Is there a bond in the 5fσu state of Be₂⁷⁺?

An electron in ℝ³ has H = −½Δ − 4/r_A − 4/r_B in atomic units, with A and B fixed R apart. In ξ = (r_A+r_B)/R and η = (r_B−r_A)/R, the level that becomes 5f in the united atom, 5fσu, has axial angular momentum m = 0, one node in ξ and 3 nodes in η. With its energy E(R), does W = E + 16/R have a well, or dip under its limit at infinite R?

Bounds are rounded outwards (lower ones down, upper ones up), with distances after "good to" rounded up. The percentage and the limit on t come from the printed numbers, and are rounded down.

At large R, 5fσu becomes the antisymmetric pair of n = 3 parabolic states with n₁ = 1, n₂ = 1, at −8/9. There W ≈ −8/9 + 12/R + 9/R³ (uncertified), which repels at long range through the charges 4 and 3 of the fragments.

With E = −2p²/R², 2r_Ar_B(H−E) is the sum of X = −∂(ξ²−1)∂ + p²(ξ²−1) − 8Rξ on ξ > 1 and Y = −∂(1−η²)∂ + p²(1−η²) on |η| < 1. X's second eigenvalue α and Y's fourth β grow with p and cancel at the level, so 5fσu lies above a trial energy exactly when α + β > 0 there. On Laguerre and Legendre series, X and Y are diagonal plus a sum of squares. Dropping the squares beyond a cut gives exact floors under α and β, and zeroing the coefficients beyond it gives ceilings. At R = 34, cuts at N Laguerre and L Legendre terms of the right parity give:
N | L | W ≥ | W ≤ | above −8/9?
3 | 4 | −1.264 | −0.294 | undecided
3 | 5 | −0.683 | −0.414 | yes
3 | 6 | −0.673 | −0.489 | yes
3 | 7 | −0.585 | −0.523 | yes
3 | 8 | −0.545 | −0.533 | yes
3 | 9 | −0.538 | −0.535 | yes

By the virial theorem the product RE falls as R grows, with slope −⟨−½Δ⟩. So a floor under E at R keeps W ≥ −8/9 inwards as far as (RE + 16)/(−8/9). From R = 60:
E(60) ≥ −0.956, so RW ≥ 60×(−0.956) + 16 = −41.36, good to 47.
E(47) ≥ −0.974, so RW ≥ 47×(−0.974) + 16 = −29.778, good to 34.
E(34) ≥ −1.01, so RW ≥ 34×(−1.01) + 16 = −18.34, good to 21.
E(21) ≥ −1.08, so RW ≥ 21×(−1.08) + 16 = −6.68, good to 8.
E(8) ≥ −1.38, so RW ≥ 8×(−1.38) + 16 = 4.96, which isn't negative.
These 5 steps (10 ms) prove W ≥ −8/9 for all R ≤ 60. They exclude neither a well above −8/9 nor one beyond 60. The 12/R alone would allow steps of 12/(8/9) ≈ 13.5; the first is 13, and the shortest but the last 13.

At R = 34, E ≤ −1.0063 lies at least 0.117 under −8/9, which is at least 24.8% of the repulsion 16/34. Multiplying both charges by t and dividing R by t multiplies E by t² and the repulsion by t³, so 5fσu would dip under its limit for t < 0.248.